A quantum dot of 17 unit cubes in three layers

Layer 1:
· · · · ·
· A · · ·
B C · · ·
· · · · ·

Layer 2:
· D · · ·
E F G · ·
H I J K L
· · M · ·

Layer 3:
· · · · ·
· N · · ·
· O P Q ·
· · · · ·

Layers are stacked along z, with x to the right and y up the page. Bound the lowest eigenvalue λ of the continuum −∇² in the union of A to Q, with ψ = 0 on its surface. How is the kinetic energy shared between the directions?

Bounds, including the ranges in percent, are rounded outwards (lower ones down, upper ones up). Gaps and those ranges come from the printed bounds.

Enlarging the dot lowers λ, so the enclosing 5×4×3 box gives λ ≥ π²(1/25 + 1/16 + 1/9) ≥ 2.108. The ball of the same volume 17, with a radius just under 1.5951, lies lower too (Faber–Krahn), so λ ≥ π²/1.5951² ≥ 3.879. Along a wall-to-wall chord of length ℓ, the kinetic energy is at least π²/ℓ² per unit probability. Summed over the axis-parallel chords through a point, 1/ℓ² is 1/25 + 1/9 + 1/9 = 59/225 in I; 1/9 + 1/9 + 1/9 = 1/3 in F; 1/25 + 1/9 + 1/4 = 361/900 in J; 1/9 + 1/9 + 1/4 = 17/36 in O; 1/25 + 1/4 + 1/4 = 27/50 in H; 1/9 + 1/4 + 1/4 = 11/18 in C; and no less in A, B, D, E, G, K, L, M, N, P and Q. So λ ≥ 59π²/225 ≥ 2.588.

A plane section, which costs at least its own lowest level (certified separately), can replace two of the chords. Each cube then pays for its section and for the chord normal to it.

normal | sections and their lower bounds | a cheapest cube | λ ≥
x | ACDFINO 3.26; GJMP 8.10; BEH 9.58; KQ 12.33; L 19.73 | I: 3.26 + π²/25 | 3.65
y | BCHIJKLOPQ 3.13; AEFGN 6.55; D, M 19.73 | I: 3.13 + π²/9 | 4.22
z | DEFGHIJKLM 3.10; NOPQ 9.35; ABC 9.58 | F: 3.10 + π²/9 | 4.19

The inscribed 1×2×3 box ACFINO gives λ ≤ 49π²/36 ≤ 13.44. A better trial state mixes the normalized ground states of four boxes, each extended by zero: u₁ on ACFINO (1×2×3, level 13.44), u₂ on EFGHIJ (3×2×1, level 13.44), u₃ on IJKOPQ (3×1×2, level 13.44) and u₄ on BCHI (2×1×2, level 14.81). Where they overlap, (∫uᵢuⱼ, ∫∇uᵢ·∇uⱼ) is (0.512, 2.40) for u₁u₂; (0.174, 0.812) for u₁u₃; (0.291, 1.77) for u₁u₄ and u₂u₄; (0.219, 1.11) for u₂u₃; (0.0593, 0.233) for u₃u₄. These are rounded to the safe side, and ψ = 10u₁ + 10u₂ + 6u₃ + 5u₄ has ∫ψ² ≥ 472.318 and ∫|∇ψ|² ≤ 4620.71, so λ ≤ 9.784.

Hersch's method gives each shared face its own number p, and adds p∫ψ² over that face to the energy on one side and −p∫ψ² on the other, which changes nothing in total. Each cube then separates into intervals with these Robin coefficients at their ends (∞ at walls), and λ is at least the lowest cube's level. The table gives each interval's two coefficients and its ground state, with rounded constants and coordinates measured within the cube, and adds up the exact levels, each rounded down.

cube | x ends: ground state | y | z | level ≥
A | (∞, ∞): sin(πx) | (−0.5, ∞): sin(1.17(1−y)) | (∞, −2.1): sinh(2.03z) | 9.86 + 1.35 − 4.12 = 7.09
B | (∞, −1.4): sinh(1.14x) | (∞, ∞): sin(πy) | (∞, −1.4): sinh(1.14z) | −1.31 + 9.86 − 1.31 = 7.24
C | (1.4, ∞): sin(2.15(1−x)) | (∞, 0.5): sin(1.84y) | (∞, −1.3): sinh(0.978z) | 4.61 + 3.37 − 0.96 = 7.02
D | (∞, ∞): sin(πx) | (−3.5, ∞): sinh(3.49(1−y)) | (∞, ∞): sin(πz) | 9.86 − 12.21 + 9.86 = 7.51
E | (∞, −2.1): sinh(2.03x) | (−0.5, ∞): sin(1.17(1−y)) | (∞, ∞): sin(πz) | −4.12 + 1.35 + 9.86 = 7.09
F | (2.1, 1.9): cos(1.72x − 0.88) | (−0.3, 3.5): sin(1.00(1−y) + 0.28) | (2.1, 2): cos(1.74z − 0.88) | 2.95 + 1.00 + 3.01 = 6.96
G | (−1.9, ∞): sinh(1.80(1−x)) | (−0.9, ∞): sin(0.542(1−y)) | (∞, ∞): sin(πz) | −3.24 + 0.29 + 9.86 = 6.91
H | (∞, −1.3): sinh(0.978x) | (∞, 0.5): sin(1.84y) | (1.4, ∞): sin(2.15(1−z)) | −0.96 + 3.37 + 4.61 = 7.02
I | (1.3, 0.9): cos(1.35x − 0.77) | (∞, 0.3): sin(1.74y) | (1.3, 1.3): cos(1.46z − 0.73) | 1.82 + 3.03 + 2.12 = 6.97
J | (−0.9, 2.6): sinh(0.642(1−x) + 0.25) | (3.5, 0.9): sin(1.64y + 0.44) | (∞, 1.5): sin(2.17z) | −0.42 + 2.67 + 4.72 = 6.97
K | (−2.6, 3.5): sinh(2.60(1−x) + 0.95) | (∞, ∞): sin(πy) | (∞, 1): sin(2.03z) | −6.74 + 9.86 + 4.11 = 7.23
L | (−3.5, ∞): sinh(3.49(1−x)) | (∞, ∞): sin(πy) | (∞, ∞): sin(πz) | −12.21 + 9.86 + 9.86 = 7.51
M | (∞, ∞): sin(πx) | (∞, −3.5): sinh(3.49y) | (∞, ∞): sin(πz) | 9.86 − 12.21 + 9.86 = 7.51
N | (∞, ∞): sin(πx) | (−0.7, ∞): sin(0.921(1−y)) | (−2, ∞): sinh(1.92(1−z)) | 9.86 + 0.84 − 3.67 = 7.03
O | (∞, 1.1): sin(2.06x) | (∞, 0.7): sin(1.92y) | (−1.3, ∞): sinh(0.978(1−z)) | 4.24 + 3.68 − 0.96 = 6.96
P | (−1.1, 1.8): sinh(1.02(1−x) + 0.65) | (∞, ∞): sin(πy) | (−1.5, ∞): sinh(1.29(1−z)) | −1.06 + 9.86 − 1.66 = 7.14
Q | (−1.8, ∞): sinh(1.68(1−x)) | (∞, ∞): sin(πy) | (−1, ∞): (1−z) | −2.82 + 9.86 = 7.04

Hence λ ≥ 6.91, set by G, which beats the planes' 4.22. Subdividing tightens this. Each row below uses the optimal p on its grid for the lower bound, and Rayleigh–Ritz with piecewise triquadratic functions for the upper one. Graded parts grow as 1:3:5 from both ends.

parts per side | numbers p | functions | lower | upper | gap/upper | time
1 | 23 | 47 | 7.01 | 8.26 | 15% | 10 ms
2 equal | 296 | 687 | 7.21 | 8.09 | 11% | 50 ms
4 equal | 2816 | 7007 | 7.55 | 8.00 | 5.6% | 0.8 s
4 graded | 2816 | 7007 | 7.67 | 7.96 | 3.6% | 0.8 s
6 graded | 10008 | 25487 | 7.79 | 7.95 | 2.0% | 8.3 s

Let T be the ground state's kinetic energy along one axis. Multiplying that term by t is the same as dividing lengths along the axis by √t, and the new level is at most 7.95 + (t − 1)T.

axis | t | lower | upper | hence
x | 0.64 | 6.63 | 6.87 | T ≤ 3.67
x | 1.44 | 8.58 | 8.92 | T ≥ 1.43
y | 0.64 | 6.64 | 6.90 | T ≤ 3.64
y | 1.44 | 8.70 | 9.03 | T ≥ 1.70
z | 0.64 | 6.55 | 6.79 | T ≤ 3.89
z | 1.44 | 8.71 | 9.04 | T ≥ 1.72

With 7.79 ≤ λ ≤ 7.95, T is 17% to 48% of λ along x (the best trial state has 31.9%), 21% to 47% of λ along y (the best trial state has 33.0%) and 21% to 50% of λ along z (the best trial state has 35.1%).